Ground-state energy of a 6:2:1 mixture of vortices with Z = 3, 6 and 8 in 2 dimensions

Classical vortices of the species P, Q and R, with charges Z = 3, 6 and 8, fill a plane in the proportions 6:2:1. The pair energy is −Z_i Z_j ln r. A rigid background of charge density −1 neutralizes them, so a formula unit takes the area 38. Bound E₀, the infimum of the energy per formula unit P₆Q₂R over all periodic arrangements, with any cell.

Bounds are rounded outwards (lower ones down, upper ones up). Gaps and other differences come from the printed bounds.

Spread each charge over a disc of radius a. That can only lower the repulsions, and the smeared system's field energy is nonnegative. Undoing the self-energy and the change in the background's attraction leaves (Z²/2)(ln a − 1/4) − πZa²/4 per particle (Onsager, Lieb and Narnhofer). With one radius for all, the best area is ΣZ²/ΣZ = 190/38, so a = 1.262 and E₀ ≥ −49.18 (bounds use the unrounded a). It's better to let each cover just the background that it neutralizes, which gives Z²(½ ln a − 3/8):
species | a | bound per particle | number
P | 0.97721 | −3.47877 | 6
Q | 1.3820 | −7.67674 | 2
R | 1.5958 | −9.04462 | 1
The sum is E₀ ≥ −45.271.

Neutral crystals can coexist as thick slabs, and their energies add. The table gives Ewald energies per particle. It has the pure crystals and the best compounds tried (overall or for this composition), whose free parameters are tuned within a range.
formula | structure type | if unmixed | change | value, at most
P | triangular | – | – | −3.473150
Q | triangular | – | – | −7.654278
R | triangular | – | – | −9.004693
P₂R | double rows (b/a = 2.79) | −5.316998 | 0.0076 | −5.309379
QR₂ | centred honeycomb | −8.554555 | 0.040 | −8.514460
Q₂R | centred honeycomb | −8.104416 | 0.026 | −8.078431
P₄R | squares in squares | −4.579459 | 0.016 | −4.563792
The lowest combination with the right composition is 6 P + 2 Q + R, with E ≤ −45.1521. This state is 0.1189 above the better smearing bound. Overlaps account (from unrounded values) for 3.6% (P–P), 4.8% (Q–Q) and 4.2% (R–R), and field energy for the rest.

More generally, replace each pair energy by a smooth h_ij(r) that is no larger. If the matrix of Fourier transforms ĥ_ij(k) is positive semidefinite, the sum of h over all pairs and self-pairs is a sum of squares over k, so keeping k = 0 alone gives E₀ ≥ [Σ n_i n_j ∫(h_ij − v_ij)/38 − Σ n_i h_ii(0)]/2, where n = 6, 2, 1 and v_ij is the true pair energy. A semidefinite program takes h_ij as a Gaussian-smoothed pair energy plus a polynomial in r² times a Gaussian, and interval arithmetic verifies it. Its dual is the relaxed optimum, a set of neighbour shells (uncertified, and counted only above 0.02 neighbours) that no crystal need have. The uniform discs aren't among these functions, which is why a low degree can do worse. The table has the nearest shell of the pairs with R. Gaps are relative to ΣZ² = 190, the coupling of a formula unit.
method | R around P | R around Q | R around R | lower bound | gap | seconds (per Gaussian width)
one radius | – | – | – | −49.18 | 2.1% | –
own radii | – | – | – | −45.271 | 0.063% | –
degree 3 | – | 1.06 at 2.90 | 4.49 at 3.09 | −45.693 | 0.28% | 1.2
degree 7 | 0.89 at 2.47 | 9.5 at 5.00 | 2.48 at 3.10 | −45.2101 | 0.031% | 2.4
degree 15 | 0.98 at 2.46 | 0.96 at 2.86 | 1.5 at 4.68 | −45.1814 | 0.015% | 4.0
degree 25 | 1.01 at 2.46 | 0.71 at 2.86 | 0.32 at 3.07 | −45.1805 | 0.015% | 8.1
So −45.1805 ≤ E₀ ≤ −45.1521. For comparison, P has 6 P around P at 1.86; Q has 6 Q around Q at 2.63; R has 6 R around R at 3.04.

Do the species mix? For one species with Z = 1 at density 1, the same method proves an energy ε of at least −0.6605588 per particle. By scaling, a fully separated state, whatever its crystals, has E ≥ Σ n Z²(ε + ¼ ln Z) ≥ −45.1522, and the pure crystals above give E ≤ −45.1521. No trial state here is below −45.1522, so the bounds only show that mixing saves at most 0.0284 per formula unit.